Squares of spin sums for a Heisenberg magnet on a graph of six sites and ten bonds

Site i has spin sᵢ and spin vector Sᵢ (ħ = 1). Enclose the lowest eigenvalue E₀ of
  (a) H = 2S₁·S₂ + 3S₁·S₃ + 3S₂·S₃ + 3S₂·S₄ + 3S₃·S₄ + 3S₃·S₅ + 3S₃·S₆ + 3S₄·S₅ + 3S₄·S₆ + 2S₅·S₆, with all spins 5/2
  (b) H = S₁·S₂ + S₁·S₃ + S₂·S₃ + S₂·S₄ + 2S₃·S₄ + 2S₃·S₅ + 2S₃·S₆ + 2S₄·S₅ + 2S₄·S₆ + 2S₅·S₆, with all spins 5/2
  (c) H = 2S₁·S₂ + 2S₁·S₃ + 3S₂·S₃ + S₂·S₄ + 3S₃·S₄ + S₃·S₅ + S₃·S₆ + 2S₄·S₅ + 2S₄·S₆ + S₅·S₆, with spin 3/2 on sites 1, 3 and 4; 5/2 on sites 2, 5 and 6

Bounds are rounded outwards (lower ones down, upper ones up). Percentages come from the rounded numbers as printed, and those for product states are rounded up.

(a) Each Sᵢ² is a number, so any diagonal may be added to the matrix of couplings. The diagonal (2, 5, 15/2, 6, 4, 4) makes it positive semidefinite:
  2H + 2S₁² + 5S₂² + (15/2)S₃² + 6S₄² + 4S₅² + 4S₆² = (1/2)(2S₁ + 2S₂ + 3S₃)² + 3(S₂ + S₄)² + 3(S₃ + S₄ + S₅ + S₆)² + (S₅ − S₆)².
So E₀ ≥ −[2·(35/4) + 5·(35/4) + (15/2)·(35/4) + 6·(35/4) + 4·(35/4) + 4·(35/4)]/2 = −1995/16 = −124.6875. Not every square can vanish:
  (2S₁ + 2S₂ + 3S₃)² ≥ 27/4. With A = S₁ + S₂ and B = S₃ it equals 6(A + B)² − 2A² + 3B², which is least when A + B, A and B have the spins 1/2, 3 and 5/2.
  (S₅ − S₆)² ≥ 5. With A = S₅ and B = S₆ it equals −(A + B)² + 2A² + 2B², which is least when the spins are 5, 5/2 and 5/2.
This adds [(1/2)·(27/4) + 5]/2, and E₀ ≥ −241/2 = −120.5.

For an upper bound, take coherent spins in a plane, with sites 1 to 6 at 0°, 0°, 180°, 180°, 0°, 0°. Each bond gives its coupling times sᵢsⱼ times a cosine. Leaving out any zeros, ⟨H⟩ = 25/2 + (75/4)·(−1) + (75/4)·(−1) + (75/4)·(−1) + 75/4 + (75/4)·(−1) + (75/4)·(−1) + (75/4)·(−1) + (75/4)·(−1) + 25/2 = −175/2 = −87.5. For classical vectors of lengths sᵢ the same identity gives H ≥ −1425/16, so no product state is more than 1.8% deeper.

To do better, take the state with
  S₃ + S₄ (spin 5) and S₁ + S₂ + S₅ + S₆ (spin 10) coupled to spin 5 up, with scalar product −55 and ⟨S₁ᶻ⟩ = ⟨S₂ᶻ⟩ = ⟨S₅ᶻ⟩ = ⟨S₆ᶻ⟩ = 55/24, ⟨S₃ᶻ⟩ = ⟨S₄ᶻ⟩ = −25/12
In a group of sites at its largest spin p, Sᵢ acts as sᵢ/p times the group's spin, and an inner bond gives sᵢsⱼ. The moments follow from a rule: if spins p and q are coupled to total spin S with Sᶻ = S, the first has the mean z component [S(S+1) + p(p+1) − q(q+1)]/(2S + 2). This gives ⟨H⟩ = 2·(25/4) + 3·(−55/8) + 3·(−55/8) + 3·(−55/8) + 3·(25/4) + 3·(−55/8) + 3·(−55/8) + 3·(−55/8) + 3·(−55/8) + 2·(25/4) = −805/8 = −100.625.

Hence −120.5 ≤ E₀ ≤ −100.625, a gap of 20% of the trial energy's depth below the spectrum's mean (at 0).

(b) The diagonal (1, 2, 3, 3, 2, 2) makes the couplings positive semidefinite:
  2H + S₁² + 2S₂² + 3S₃² + 3S₄² + 2S₅² + 2S₆² = (S₁ + S₂ + S₃)² + (S₂ + S₄)² + 2(S₃ + S₄ + S₅ + S₆)².
So E₀ ≥ −[35/4 + 2·(35/4) + 3·(35/4) + 3·(35/4) + 2·(35/4) + 2·(35/4)]/2 = −455/8 = −56.875. Also
  (S₁ + S₂ + S₃)² ≥ 3/4, as its spin is at least 1/2.
This adds [3/4]/2, and E₀ ≥ −113/2 = −56.5.

For an upper bound, take coherent spins in a plane, with sites 1 to 6 at 0°, 240°, 120°, 60°, 300°, 240°. Then ⟨H⟩ = (25/4)·(−1/2) + (25/4)·(−1/2) + (25/4)·(−1/2) + (25/4)·(−1) + (25/2)·(1/2) + (25/2)·(−1) + (25/2)·(−1/2) + (25/2)·(−1/2) + (25/2)·(−1) + (25/2)·(1/2) = −325/8 = −40.625. For classical vectors the same identity gives H ≥ −325/8, so this is a classical ground state.

To do better, take the state with
  S₁ + S₄ (spin 5) and S₂ + S₃ (spin 5) coupled to spin 0, with scalar product −30
  the singlet S₅·S₆ = −35/4
A bond between separate factors of the state gives ⟨Sᵢᶻ⟩⟨Sⱼᶻ⟩. This gives ⟨H⟩ = −15/2 − 15/2 + 25/4 − 15/2 + 2·(−15/2) + 2·(−35/4) = −195/4 = −48.75.

Hence −56.5 ≤ E₀ ≤ −48.75, a gap of 16% of the trial energy's depth below the spectrum's mean (at 0).

(c) The diagonal (2, 3, 4, 5, 1, 1) makes the couplings positive semidefinite:
  2H + 2S₁² + 3S₂² + 4S₃² + 5S₄² + S₅² + S₆² = 2(S₁ + S₂ + S₃)² + (S₂ + S₃ + S₄)² + (S₃ + 2S₄ + S₅ + S₆)².
So E₀ ≥ −[2·(15/4) + 3·(35/4) + 4·(15/4) + 5·(15/4) + 35/4 + 35/4]/2 = −85/2 = −42.5. Also
  (S₁ + S₂ + S₃)² ≥ 3/4, as its spin is at least 1/2.
  (S₂ + S₃ + S₄)² ≥ 3/4, as its spin is at least 1/2.
  (S₃ + 2S₄ + S₅ + S₆)² ≥ 11/4. With A = S₃ + S₅ + S₆ and B = S₄ it equals 2(A + B)² − A² + 2B², which is least when the spins are 1, 5/2 and 3/2.
This adds [2·(3/4) + 3/4 + 11/4]/2, and E₀ ≥ −40.

For an upper bound, take coherent spins in a plane, with sites 1 to 6 at 0°, 150°, 300°, 0°, 210°, 120°. Then ⟨H⟩ = (15/2)·(−√3/2) + (9/2)·(1/2) + (45/4)·(−√3/2) + (15/4)·(−√3/2) + (27/4)·(1/2) + (15/4)·(−1) + (15/2)·(−√3/2) + (15/2)·(−1/2) = −15/8 − 15√3 ≤ −27.8557. For classical vectors the same identity gives H ≥ −28, so no product state is more than 0.6% deeper.

To do better, take the state with
  S₂ and S₁ + S₃ (spin 3) coupled to spin 1/2 up, with scalar product −10 and ⟨S₁ᶻ⟩ = ⟨S₃ᶻ⟩ = 2/3, ⟨S₂ᶻ⟩ = −5/6
  S₄ and S₅ + S₆ (spin 5) coupled to spin 7/2 down, with scalar product −9 and ⟨S₄ᶻ⟩ = 7/6, ⟨S₅ᶻ⟩ = ⟨S₆ᶻ⟩ = −7/3
This gives ⟨H⟩ = 2·(−5) + 2·(9/4) + 3·(−5) + (−5/6)·(7/6) + 3·(2/3)·(7/6) + (2/3)·(−7/3) + (2/3)·(−7/3) + 2·(−9/2) + 2·(−9/2) + 25/4 = −34.

Hence −40 ≤ E₀ ≤ −34, a gap of 18% of the trial energy's depth below the spectrum's mean (at 0). Numerically (uncertified) E₀ ≈ −37.2360, so the upper bound has 54% of the slack.